Bound states of a network with nine attractive vertices and two leads

The wires are DF, FI, HI, HJ of length 1; AB, AC, BD, BE, EH, EK, FG, JK of length 2. Half-infinite leads start at H and J. A continuous ψ has the energy ∫ψ′² + Σαψ(vertex)², with α = −2 at A, C, D, E, G, H and J; α = −1 at I and K; α = 0 at B and F. Count the levels λ = −κ² below the continuum, and bound them.

Bounds on λ and κ are rounded outwards (lower ones down, upper ones up), and for the supersolution κ coth κℓ is rounded down and κ/sinh κℓ up. Percentages and factors come from the printed bounds, and are rounded up.

For given vertex values, named after the vertices, the least energy is approached with ψ linear on the wires and nearly constant on the leads:

−A² + 3B²/2 − 3C²/2 − D²/2 − E²/2 + 5F²/2 − 3G²/2 + H²/2 + I² − J²/2 − AB − AC − BD − BE − 2DF − EH − EK − FG − 2FI − 2HI − 2HJ − JK
= −(3/2)(C + A/3)² − (5/6)(A + 3B/5)² − (3/2)(G + F/3)² + (9/5)(B − 5D/18 − 5E/18)² − (23/36)(D + 5E/23 + 36F/23)² + (292/69)(F + 15E/292 − 69I/292)² + (223/292)(I + 15E/223 − 292H/223)² − (139/223)(E + 193H/278 + 223K/278)² − (283/556)(H + 556J/283 − 193K/283)² + (829/566)(J − 669K/829)² − (262/829)K².

With seven negative squares, there are exactly seven negative levels.

Cutting every wire at its midpoint lowers all levels, and forcing ψ = 0 at a vertex's neighbours raises the lowest. Either way, each attractive vertex is left at the centre of a star, whose κ solves one equation.

vertex | cut star | pinned star
A | κ[2 tanh(κ)] = 2, κ ≤ 1.2 | κ[2 coth(2κ)] = 2, κ ≥ 0.957
C, G | κ[tanh(κ)] = 2, κ ≤ 2.066 | κ[coth(2κ)] = 2, κ ≥ 1.99
D | κ[tanh(κ/2) + tanh(κ)] = 2, κ ≤ 1.362 | κ[coth(κ) + coth(2κ)] = 2, κ ≥ 0.742
E | κ[3 tanh(κ)] = 2, κ ≤ 0.92 | κ[3 coth(2κ)] = 2, κ ≥ 0.517
H | κ[1 + 2 tanh(κ/2) + tanh(κ)] = 2, κ ≤ 0.818 | unbound: Σ1/ℓ = 5/2 ≥ 2
I | κ[2 tanh(κ/2)] = 1, κ ≤ 1.044 | unbound: Σ1/ℓ = 2 ≥ 1
J | κ[1 + tanh(κ/2) + tanh(κ)] = 2, κ ≤ 0.926 | κ[1 + coth(κ) + coth(2κ)] = 2, κ ≥ 0.368
K | κ[2 tanh(κ)] = 1, κ ≤ 0.772 | unbound: Σ1/ℓ = 1 ≥ 1

So −4.27 ≤ λ₁ ≤ −3.96.

For given vertex values, the least energy plus κ²∫ψ² is a quadratic form. Its matrix Q has the diagonal α + κ×(leads) + Σκ coth κℓ and the off-diagonals −κ/sinh κℓ. At κ = 2.01, (κ coth κℓ, κ/sinh κℓ) is (2.083, 0.549) for ℓ = 1; (2.011, 0.073) for ℓ = 2. Rounded down and applied to (1, 1, 20, 1, 1, 1, 7, 1, 1, 1, 1), Q gives

A: 2.022×1 − 0.073×(1 + 20) = 0.489
B: 6.033×1 − 0.073×(1 + 1 + 1) = 5.814
C: 0.011×20 − 0.073×1 = 0.147
D: 2.094×1 − 0.073×1 − 0.549×1 = 1.472
E: 4.033×1 − 0.073×(1 + 1 + 1) = 3.814
F: 6.177×1 − 0.549×(1 + 1) − 0.073×7 = 4.568
G: 0.011×7 − 0.073×1 = 0.004
H: 6.187×1 − 0.073×1 − 0.549×(1 + 1) = 5.016
I: 3.166×1 − 0.549×(1 + 1) = 2.068
J: 4.104×1 − 0.549×1 − 0.073×1 = 3.482
K: 3.022×1 − 0.073×(1 + 1) = 2.876

Such a positive vector with no negative row (a supersolution) makes Q positive semidefinite, so λ₁ ≥ −4.0401. In general Q has one negative pivot for each level below −κ². Take the pivots from A to K.

At κ = 2.002 they are 2.01, 6.01, 0.00067, 2.08, 4.01, 6.01, 0.0024, 6.16, 3.03, 4.03, 3.00, and at 2.001 the negative one is C's −0.00033, so −4.0081 ≤ λ₁ ≤ −4.0040.
At κ = 2 they are 2.00, 6.00, −0.0013, 2.08, 4.00, 6.00, 0.00045, 6.15, 2.95, 4.03, 3.00, and at 1.999 the negative ones are C's −0.0023 and G's −0.00055, so −4.0000 ≤ λ₂ ≤ −3.9960.
At κ = 0.96 they are 0.0043, −16.0, 2.57, 0.252, 0.960, 0.615, −1.13, 2.45, 0.177, 0.371, 0.277, and at 0.959 the negative ones are B's −29, G's −1.1 and K's −1.3, so −0.9216 ≤ λ₃ ≤ −0.9196.
At κ = 0.917 they are −0.070, 4.19, −0.141, 0.270, 0.929, 0.663, −1.17, 2.31, 0.224, 0.387, 0.559, and at 0.916 the negative ones are A's −0.072, C's −0.16, G's −1.2 and J's −0.49, so −0.8409 ≤ λ₄ ≤ −0.8390.
At κ = 0.815 they are −0.240, 3.10, −0.728, 0.060, 0.591, −10.5, −1.11, 1.94, 1.11, 0.345, 0.0087, and at 0.814 the negative ones are A's −0.24, C's −0.73, F's −11, G's −1.1 and K's −0.0056, so −0.6643 ≤ λ₅ ≤ −0.6625.
At κ = 0.555 they are −0.620, 2.34, −1.07, −0.279, 0.018, 3.06, −1.36, −16.5, 0.942, 0.399, 0.019, and at 0.554 the negative ones are A's −0.62, C's −1.1, D's −0.28, G's −1.4, H's −22 and K's −0.0053, so −0.3081 ≤ λ₆ ≤ −0.3069.
At κ = 0.187 they are −0.954, 1.82, −1.26, −0.593, −0.531, 4.30, −1.53, 1.17, −0.116, 5.54, 0.0016, and at 0.186 the negative ones are A's −0.95, C's −1.3, D's −0.59, E's −0.53, G's −1.5, I's −0.12 and K's −0.00027, so −0.03497 ≤ λ₇ ≤ −0.03459.

Against those upper bounds, κ² of the deepest cut stars overstates the binding energies by at most 6.7%, 6.9%, a factor of 2.1, 72%, 65%, a factor of 2.8 and a factor of 25, and the supersolution, with κ set just above the numerical ground state's, overstates the first by at most 0.91%.